Young-diagram inequalities for the SU(3) chain of corner-sharing pentagons

For each n ∈ ℤ, the sites aₙ, bₙ, cₙ and dₙ have three states (colours), P swaps two sites, and

H = Σₙ [P(aₙ, bₙ) + P(bₙ, dₙ) + P(dₙ, aₙ₊₁) + 2 [P(aₙ, cₙ) + P(cₙ, aₙ₊₁)]].

Bound the ground-state energy per cell, e, in exact rationals.

Bounds and percentage ranges are rounded outwards (lower ends down, upper ends up), but values after ≈ are rounded to the nearest. The gap and percentages come from the printed bounds.

Averaged over n, let x = ⟨P(aₙ, bₙ) + P(dₙ, aₙ₊₁)⟩/2, y = ⟨P(bₙ, dₙ)⟩ and z = ⟨P(aₙ, cₙ) + P(cₙ, aₙ₊₁)⟩/2, so that e = 2x + y + 4z. A block here is two groups of sites, with one coupling inside each and one between them. The sum P(A) of all swaps in a group equals Σ(column − row) over the boxes of its Young diagram, which has at most three rows and is written by row lengths. The swaps across are P(A; B) = P(A ∪ B) − P(A) − P(B), and α⊗β → γ gives the diagrams of A, B and A ∪ B. A block's lowest level, averaged over its images under the lattice's symmetries, is a linear inequality on the means, and a linear program combines these.

Single bonds give x ≥ −1, y ≥ −1 and z ≥ −1, so e ≥ −2 − 1 − 4 = −7. Such blocks of three gain nothing in x, y and z alone.

Blocks of four sites:
- P(c₁, d₁, c₂; a₂) is least for [21]⊗[1] → [211], at −2 − 0 = −2, so x + 2z ≥ −2 (the last optimum had −3).
Then e = 2(x + 2z) + y ≥ −4 − 1 = −5. An optimal point is x = −2/3, y = −1, z = −2/3. Such blocks of five or six gain nothing in x, y and z alone.

Bring in the uncoupled p = ⟨P(aₙ, aₙ₊₁)⟩, which must cancel in the end:
- P(c₁, d₁, b₂, c₂; a₂) is least for [22]⊗[1] → [221], at −2 − 0 = −2, tied with [31]⊗[1] → [311], so x + z ≥ −1 (was −4/3).
- P(a₁, c₁, d₁, b₂, c₂; a₂) is least for [32]⊗[1] → [321], at 0 − 2 = −2, tied with [41]⊗[1] → [411], so 2x + 2z + p ≥ −2.
- 2P(a₁, a₂; c₁) − P(a₁, a₂) is least for [11]⊗[1] → [111], at 2(−3 + 1) − (−1) = −3, tied with [2]⊗[1] → [21], so 4z − p ≥ −3.
Then e = (x + z) + (1/2)(2x + 2z + p) + y + (1/2)(4z − p) ≥ −1 − 1 − 1 − 3/2 = −9/2 = −4.5. An optimal point is x = −1/4, y = −1, z = −3/4, p = 0.

All two-group blocks of up to six among seven consecutive sites (ordered a₁, b₁, c₁, d₁, a₂, …), with 15 unknowns, stay at −9/2. The uncoupled p was picked with hindsight, by trying subsets of the means in this program's certificate.

From above, take products of antisymmetrized blocks. A swap is −1 inside one, and between blocks its mean is the chance of equal colours. Periods of 1, 2 and 3 cells were searched.
- Single sites, repeated every cell: give colour 1 to a₁, colour 2 to b₁, c₁ and colour 3 to d₁. Then x = 0, y = 0 and z = 0, so e ≤ 0.
- Pairs, repeated every two cells: antisymmetrize a₁c₁ in colours {1, 2}, b₁d₁ in colours {1, 3}, a₂c₂ in colours {2, 3} and b₂d₂ in colours {1, 3}. Then x = 1/4, y = −1 and z = (−2×1 + 2×1/4)/4 = −3/8, so e ≤ −2.
- Up to three sites, repeated every three cells: antisymmetrize a₁c₁a₂ in a singlet, b₁d₁ in colours {1, 2}, b₂d₂ in colours {1, 2}, c₂a₃c₃ in a singlet and b₃d₃ in colours {1, 2}. Then x = 1/3, y = −1 and z = (−4×1 + 2×1/3)/6 = −5/9, so e ≤ −23/9 ≈ −2.5556.

Numerically, weighted clusters of 9 sites certify e ≥ −3.966 (0.7 s for the best cluster tried), and a matrix-product state of bond dimension 32 certifies e ≤ −3.704 (3 s). The gap between the rational bounds −9/2 and −23/9 is 1.944, about 32% of the best upper bound's depth below the infinite-temperature energy of 7/3. By the numerical bounds, the rational lower bound's own error is 27 to 41% of that gap.

The matrix-product state has x = −0.2355, y = −0.8887, z = −0.5861 and p = 0.3451 (uncertified). Its excess over −9/2, which includes its own error, is the sum of each inequality's slack times its multiplier:

inequality | slack | multiplier | product
x + z ≥ −1 | 0.1784 | 1 | 0.1784
2x + 2z + p ≥ −2 | 0.7019 | 1/2 | 0.3510
y ≥ −1 | 0.1113 | 1 | 0.1113
4z − p ≥ −3 | 0.3105 | 1/2 | 0.1553

These products, from the rounded means, add up to 0.7960.

With coupling J on the z bonds, e = 2x + y + 2Jz. Leaving out the uncoupled pairs, the inequalities above give:

J | optimal x, y, z | e ≥
0 to 1 | −1, −1, 0 | −3
1 to 4 | 0, −1, −1 | −1 − 2J